Lower bounds from smaller clusters, for charges (+3, +3, −2, −4) of masses (∞, 1, 1, 1) in a plane

Four point charges move in a continuous plane, with H = Σ pᵢ²/2mᵢ + Σᵢ<ⱼ qᵢqⱼ/rᵢⱼ and ħ = 1. Particles 1 to 4 have charges +3, +3, −2, −4 and masses ∞, 1, 1, 1. E is the bottom of the spectrum. Labels such as 13 name groups of particles. Bound E by splitting H.

Bounds are rounded outwards (lower ones down, upper ones up). Gaps, and percentages of them, come from the printed numbers.

If H is split into pieces, E is at least the sum of their ground energies. An attraction −g/r with kinetic energy νk²/2, where the momentum k is conjugate to the separation, has the ground energy −2g²/ν. An isolated pair has ν = 1/mᵢ + 1/mⱼ:
attracting pairs | g | ν | energy alone
13 | 6 | 1 | −72
14 | 12 | 1 | −288
23 | 6 | 2 | −36
24 | 12 | 2 | −144

Drop the repulsions (12, 34) and divide each particle's kinetic energy equally among its attractions. Rounded down, the pairs get ν₁₃ = ν₁₄ = 0.5; ν₂₃ = ν₂₄ = 1, so E ≥ −2[36/0.5 + 144/0.5 + 36/1 + 144/1] = −1080.0. Better, particle 2 gives all to 24; 3 gives 0.5 to 13 and 0.5 to 23; 4 gives all to 14. Then ν₁₃ = ν₂₃ = 0.5; ν₁₄ = ν₂₄ = 1, and E ≥ −2[2 × 36/0.5 + 2 × 144/1] = −864.0.

Any combination Σcₙpₙ with cⱼ − cᵢ = 1 (and c₁ = 0) is conjugate to the separation of i and j. A semidefinite program picks
k₁₃ = 0.13p₂ + p₃ + 0.02p₄, ν₁₃ = 0.704
k₁₄ = 0.29p₂ + 0.06p₃ + p₄, ν₁₄ = 0.882
k₂₃ = −0.45p₂ + 0.55p₃ − 0.06p₄, ν₂₃ = 0.882
k₂₄ = −0.72p₂ − 0.11p₃ + 0.28p₄, ν₂₄ = 1.406
To three decimals, Σνk² is 0.994p₂² + 0.991p₃² + 0.996p₄² − 0.004p₂·p₄ − 0.011p₃·p₄, and twice the kinetic energy is p₂² + p₃² + p₄². Unrounded, the latter minus the former is positive semidefinite. So E ≥ −2[36/0.704 + 144/0.882 + 36/0.882 + 144/1.406] ≥ −715.3.

A triple can also keep part of a repulsion. Each takes a positive part of the kinetic form, which fixes its three ν (rounded here, with their shares of the isolated values; the rest of each is spent in triples that lack that pair). Its energy is at least inf (hφ)/φ for its Hamiltonian h and any φ > 0 (Barta). Here log φ is a polynomial of 255 terms in compactified distances, and Bernstein expansions verify the infimum. With optimized shares:
134: potential −6/r₁₃ − 3.96/r₁₄ + 5.84/r₃₄, with ν₁₃ = 0.6814 (68%), ν₁₄ = 0.3044 (30%), ν₃₄ = 0.7434 (37%). Its pair 13 alone would have −105.7, and the triple is above −108.91.
234: potential −6/r₂₃ − 1.8/r₂₄ + 2.16/r₃₄, with ν₂₃ = 1.4283 (71%), ν₂₄ = 0.4565 (23%), ν₃₄ = 0.3101 (16%). Its pair 23 alone would have −50.41, and the triple is above −52.30.
124: potential −8.04/r₁₄ − 10.2/r₂₄ + 9/r₁₂, with ν₁₄ = 0.6940 (69%), ν₂₄ = 1.4246 (71%), ν₁₂ = 0.4121 (41%). Its pair 14 alone would have −186.3, and the triple is above −208.36.
No attraction goes to 123. So E ≥ −108.91 − 52.30 − 208.36 ≥ −369.6.

From above, 200 correlated Gaussians give E ≤ −341.8, in ball arithmetic. Relative to that energy:
pieces | E ≥ | gap | seconds
pairs, equal shares | −1080.0 | 216% | –
pairs, tuned shares | −864.0 | 153% | –
pairs, mixed momenta | −715.3 | 109% | 0.03
triples | −369.6 | 8.1% | 160
Thus −369.6 ≤ E ≤ −341.8, from the row for triples. Triples close 93% of the gap that pairs leave.

The rest is uncertified. The triples' own trial energies add up to −364.4, so up to about 19% of their gap comes from bounding them, and the rest from the splitting. With the repulsions dropped, the best triples would give about −681. In the Gaussian state the repulsion is 107 (12) and 73.0 (34), or 48% of the pairs' gap of 373.5. Each triple's mean in that state exceeds its bound. The last column is the loss, relative to |E|, of the best splitting without that triple and its copies.
triple | mean | excess, over all copies | loss without it
134 | −98.70 | 10.21 | 13%
234 | −43.44 | 8.86 | 4.7%
124 | −199.71 | 8.65 | 44%

The relaxations' optimal ⟨1/r⟩, beside the Gaussian state's:
pairs | coupling | pairs' optimum | triples' optimum | Gaussians
12 | +9 | dropped | 11 | 11.9
13 | −6 | 34.1 | 17 | 11.1
14 | −12 | 54.4 | 43 | 45.8
23 | −6 | 27.2 | 15 | 11.8
24 | −12 | 34.1 | 17 | 14.8
34 | +8 | dropped | 9.4 | 9.12